Quantum Max Cut on a graph with 10 vertices and 20 edges

On 10 qubits, hᵢⱼ = (1 − SWAPᵢⱼ)/2 projects on a singlet. Bound the top eigenvalue λ of Σ hᵢⱼ over the 20 edges 1–2, 1–5, 1–9, 2–3, 2–8, 2–9, 3–4, 3–7, 3–9, 4–5, 4–9, 5–6, 5–10, 6–7, 6–9, 7–8, 7–9, 8–9, 8–10, 9–10.

Bounds are rounded outwards (lower ones down, upper ones up). Percentages come from the printed bounds, and the share of λ that the matching achieves is rounded down.

Any state's score bounds λ from below. A maximum cut, {1,3,4,6,8,10} | {2,5,7,9}, misses 2–9, 3–4, 7–9, 8–10, and scores 16/2 as a product state. Singlets on the matching 1–9, 2–8, 3–4, 5–10, 6–7 leave 1/4 on the other edges, and score 5 + 15/4 = 8.75.

From above, a star of d edges has Σh ≤ (d+1)/2, so the positive parts of 2⟨h⟩ − 1 form a fractional matching. Its dual, yᵢ + yⱼ ≥ 1 with y = 1/2 on every vertex, gives λ ≤ (20 + 5)/2 = 12.5.

Squares of Hermitian operators are nonnegative, and expand by h² = h and {hᵢⱼ, hᵢₖ} = (hᵢⱼ + hᵢₖ − hⱼₖ)/2. Images are under the 8 symmetries generated by (3 8)(4 10) and (1 4)(2 3)(6 10)(7 8).
  (7 − 3(h₁,₂ + h₂,₃ + h₂,₈) − 2h₂,₉)² = 49 − 21(h₁,₂ + h₂,₃ + h₂,₈) − 15h₂,₉ − 4.5(h₁,₃ + h₁,₈ + h₃,₈) − 3(h₁,₉ + h₃,₉ + h₈,₉), weight 6, 4 images
  (5 − 2(h₁,₅ + h₄,₅ + h₅,₆ + h₅,₁₀))² = 25 − 10(h₁,₅ + h₄,₅ + h₅,₆ + h₅,₁₀) − 2(h₁,₄ + h₁,₆ + h₁,₁₀ + h₄,₆ + h₄,₁₀ + h₆,₁₀), weight 25
  (5 − 2(h₁,₉ + h₄,₉ + h₆,₉ + h₉,₁₀))² = 25 − 10(h₁,₉ + h₄,₉ + h₆,₉ + h₉,₁₀) − 2(h₁,₄ + h₁,₆ + h₁,₁₀ + h₄,₆ + h₄,₁₀ + h₆,₁₀), weight 11
  (3 − 2(h₁,₂ + h₁,₉ + h₂,₉))² = 9 − 6(h₁,₂ + h₁,₉ + h₂,₉), weight 21, 4 images
The weighted sum is ≥ 0, with constant 4×6×49 + 25×25 + 11×25 + 4×21×9 = 2832. Dropping non-edges, each coefficient of −h should reach 252:
  1–2, 3–4, 6–7, 8–10: 6×21 + 21×6 = 252
  1–5, 4–5, 5–6, 5–10: 25×10 = 250, short by 2 each
  1–9, 4–9, 6–9, 9–10: 6×3 + 11×10 + 21×6 = 254
  2–3, 2–8, 3–7, 7–8: 2×6×21 = 252
  2–9, 3–9, 7–9, 8–9: 6×15 + 2×6×3 + 21×6 = 252
Since h ≤ 1, λ ≤ (2832 + 8)/252 < 11.2699.

Diagonalization certifies 10.24217 ≤ λ ≤ 10.24218. Measured from the lower end, the stars are 22% off and these squares 10%. At level k of a hierarchy, a semidefinite program finds the best sum of squares of degree-k polynomials in Paulis or swaps:
  Pauli level 1 (12 moments): λ ≤ 14.7121, 44% off
  swap level 1 (119 moments): λ ≤ 10.4913, 2.4% off
  Pauli level 2 (119 moments, 0.1 s): λ ≤ 10.3180, 0.74% off
  swap level 1 plus products of two edges (471 moments, 0.9 s): λ ≤ 10.24218, <0.001% off

Uncertified ⟨h⟩ at swap level 1 (in brackets, the top eigenstate), for one edge of each symmetry class: 0.55 (0.36) on 1–2, 0.59 (0.61) on 1–5, 0.57 (0.60) on 1–9, 0.66 (0.72) on 2–3, 0.25 (0.27) on 2–9.

Total spin 5 scores 0. For each lower total spin S, the top eigenvalue, and its bound from swap level 1 with ⟨hS²⟩ = S(S+1)⟨h⟩ imposed:
  S = 4, irrep [9,1], dimension 10 − 1 = 9: x/2 ≈ 4.564, where x³ − 17x² + 85x − 120 = 0; bound 4.565
  S = 3, irrep [8,2], dimension 45 − 10 = 35: 7.061; bound 7.110
  S = 2, irrep [7,3], dimension 120 − 45 = 75: 9.118; bound 9.204
  S = 1, irrep [6,4], dimension 210 − 120 = 90: 10.242; bound 10.347
  S = 0, irrep [5,5], dimension 252 − 210 = 42: 10.116; bound 10.289
Only S = 0 and 1 have bounds reaching λ.

By the printed squares alone, the matching achieves 8.75/11.2699 ≥ 77.6% of λ.